Forces and potentials from energy bounds for ¹A₁, ³B₂ and ¹B₂ in Be₃¹⁰⁺ (isosceles triangle with apex angle 120°, R = 0.4 bohr)

Two electrons move in the continuum around fixed nuclei: Be(1) and Be(3) are each a distance R from Be(2), at an angle of 120°, where R = 0.4. In atomic units Ĥ = h₁ + h₂ + 1/r₁₂, with h = −∇²/2 − 4/r_Be(1) − 4/r_Be(2) − 4/r_Be(3). Energies omit the nuclear repulsion, 2·16/0.4 + 16/0.693 ≈ 103.09. The point group is C2v, with Be(1) at (0, 0.35, −0.07), Be(2) at (0, 0, 0.13) and Be(3) at (0, −0.35, −0.07). In each of the sectors ¹A₁ (totally symmetric), ³B₂ (transforming like y) and ¹B₂, the levels are E₀ ≤ E₁ ≤ …, with each multiplet counted once. What does an enclosure of E₀ prove about the exact state?

Bounds are rounded outwards (lower ones and ρ down, upper ones up), and the factor 2λ + 2c − s is rounded up. Relative widths come from the printed numbers.

Certified lower bounds on the levels of h include −28.442 (1a₁), −19.882 (1b₂), −14.905 (2a₁), −8.314 (2b₂) and −7.949 (3b₂). Their sums bound the levels of Ĥ, as the repulsion is positive. Bazley's projection, 1/r₁₂ ≥ (Q r₁₂ Q)⁻¹ with Q spanned by the pairs of 27 orbitals, restores part of it:

sector | some low configurations without repulsion | Bazley's E₀ ≥ | Bazley's E₁ ≥
¹A₁ | (1a₁)² −56.884, 1a₁ 2a₁ −43.347, (1b₂)² −39.764 | −54.192 | −41.138
³B₂ | 1a₁ 1b₂ −48.324, 1a₁ 2b₂ −36.756, 1a₁ 3b₂ −36.391 | −46.607 | −35.574
¹B₂ | 1a₁ 1b₂ −48.324, 1a₁ 2b₂ −36.756, 1a₁ 3b₂ −36.391 | −45.714 | −35.542

A normalized ψ of K correlated Gaussians has λ = ⟨Ĥ⟩ and r = (Ĥ − λ)ψ. Even with half its kinetic energy, h is certified to stay above −38. So with T the electrons' kinetic energy and any s > 0, Ĥ + c ≥ (T + s)/2 for c = 76 + s/2. Given ρ ≤ E₁ and μ ≥ ⟨r|(Ĥ + c)⁻¹|r⟩, the weighted Temple inequality bounds λ − E₀ by ε = μ(ρ + c)/(ρ − λ). Where Bazley's bound on E₀ is closer, ε is the distance to that. The part χ of ψ orthogonal to the exact state lies above ρ and has ⟨χ|Ĥ − E₀|χ⟩ ≤ ε, so ‖χ‖² ≤ b = ε/(ρ − λ) and ⟨χ|T|χ⟩ ≤ τ = 2ε + (2λ + 2c − s)b. By hydrogen's inequality ⟨χ|1/r|χ⟩ ≤ ‖χ‖‖∇χ‖, its 1/r₁₂ is at most √(bτ), and its Σ1/r over both electrons twice that. For an operator A ≥ 0, √⟨A⟩ obeys the triangle inequality, so the exact mean lies between the two values (√⟨ψ|A|ψ⟩ ± √⟨χ|A|χ⟩)², once the larger is divided by 1 − b. Each step is rounded outwards, with μ covering the rounding of λ, and each ± has one more unit in its last digit for the rounding of the root before it.

¹A₁ has ρ = −41.14, s = 10 and c = 81. Some smaller bases give:

K | λ | μ | ε | b | τ | √(T in ψ) ± √τ | exact T
32 | −54.0176 | 0.00679 | 0.0211 | 0.00164 | 0.115 | 4.741 ± 0.341 | [19.3, 25.9]
64 | −54.01984 | 0.000653 | 0.00203 | 0.000158 | 0.0111 | 4.741 ± 0.107 | [21.4, 23.6]
128 | −54.020054 | 6.63×10⁻⁵ | 0.000206 | 1.60×10⁻⁵ | 0.00112 | 4.7412 ± 0.0336 | [22.16, 22.80]

At K = 256 (88 s), λ = −54.0200750 and μ = 7.77×10⁻⁶. Rounding up, ε = 0.0000241, b = 0.0000241/12.8800750 = 1.88×10⁻⁶, τ = 2·0.0000241 + 43.96·1.88×10⁻⁶ = 0.000131 and √(bτ) = 1.57×10⁻⁵.

A | mean in ψ | its root ± √(bound in χ) | exact mean | relative width
T | 22.47912 | 4.7412 ± 0.0116 | [22.36, 22.59] | 1.0%
1/r₁₂ | 2.755032 | 1.65983 ± 0.00398 | [2.741, 2.769] | 1.0%
Σ1/r_Be(1) | 5.760705 | 2.40015 ± 0.00562 | [5.733, 5.788] | 0.95%
Σ1/r_Be(2) | 8.292148 | 2.87961 ± 0.00562 | [8.259, 8.325] | 0.80%

³B₂ has ρ = −35.58, s = 20 and c = 86. Some smaller bases give:

K | λ | μ | ε | b | τ | √(T in ψ) ± √τ | exact T
32 | −46.5743 | 0.00558 | 0.0256 | 0.00233 | 0.189 | 5.165 ± 0.436 | [22.3, 31.5]
64 | −46.57633 | 0.000573 | 0.00263 | 0.000240 | 0.0194 | 5.165 ± 0.141 | [25.2, 28.2]
128 | −46.576534 | 5.71×10⁻⁵ | 0.000262 | 2.39×10⁻⁵ | 0.00194 | 5.1648 ± 0.0442 | [26.22, 27.14]

At K = 256 (87 s), λ = −46.5765518 and μ = 8.28×10⁻⁶. Rounding up, ε = 0.0000380, b = 0.0000380/10.9965518 = 3.46×10⁻⁶, τ = 2·0.0000380 + 58.85·3.46×10⁻⁶ = 0.000280 and √(bτ) = 3.12×10⁻⁵.

A | mean in ψ | its root ± √(bound in χ) | exact mean | relative width
T | 26.67519 | 5.1648 ± 0.0169 | [26.50, 26.86] | 1.3%
1/r₁₂ | 1.716226 | 1.31005 ± 0.00560 | [1.701, 1.731] | 1.7%
Σ1/r_Be(1) | 6.117071 | 2.47327 ± 0.00791 | [6.077, 6.157] | 1.3%
Σ1/r_Be(2) | 6.507850 | 2.55105 ± 0.00791 | [6.467, 6.549] | 1.3%

¹B₂ has ρ = −35.55, s = 20 and c = 86. Some smaller bases give:

K | λ | μ | ε | b | τ | √(T in ψ) ± √τ | exact T
32 | −45.5174 | 0.00775 | 0.0393 | 0.00395 | 0.320 | 5.099 ± 0.567 | [20, 33]
64 | −45.52026 | 0.000883 | 0.00447 | 0.000449 | 0.0364 | 5.099 ± 0.192 | [24.0, 28.1]
128 | −45.520570 | 9.89×10⁻⁵ | 0.000501 | 5.03×10⁻⁵ | 0.00407 | 5.0993 ± 0.0639 | [25.3, 26.7]

At K = 256 (76 s), λ = −45.5206032 and μ = 1.37×10⁻⁵. Rounding up, ε = 0.0000694, b = 0.0000694/9.9706032 = 6.97×10⁻⁶, τ = 2·0.0000694 + 60.96·6.97×10⁻⁶ = 0.000564 and √(bτ) = 6.27×10⁻⁵.

A | mean in ψ | its root ± √(bound in χ) | exact mean | relative width
T | 26.00244 | 5.0993 ± 0.0239 | [25.75, 26.25] | 1.9%
1/r₁₂ | 2.688049 | 1.63953 ± 0.00793 | [2.662, 2.715] | 2.0%
Σ1/r_Be(1) | 5.96621 | 2.4426 ± 0.0113 | [5.91, 6.03] | 2.0%
Σ1/r_Be(2) | 6.62034 | 2.5730 ± 0.0113 | [6.56, 6.68] | 1.8%

The total energy E is E₀ ∈ [λ − ε, λ] plus the centres' own [103.0940, 103.0941]. The virial theorem gives the force on a uniform stretch, −R dE/dR = E + ⟨T⟩:

state | E | E + ⟨T⟩ | dE/dR | the frame tends to
¹A₁ | [49.0739, 49.0741] | [71.4339, 71.6641] | [−179.17, −178.58] | expand
³B₂ | [56.5174, 56.5176] | [83.0174, 83.3776] | [−208.45, −207.54] | expand
¹B₂ | [57.5733, 57.5735] | [83.3233, 83.8235] | [−209.6, −208.3] | expand

The exact means are ordered as follows.
T: ¹A₁ < ¹B₂ < ³B₂
1/r₁₂: ³B₂ < ¹B₂ < ¹A₁
Σ1/r_Be(1): ¹A₁ < ¹B₂ < ³B₂
Σ1/r_Be(2): ³B₂ < ¹B₂ < ¹A₁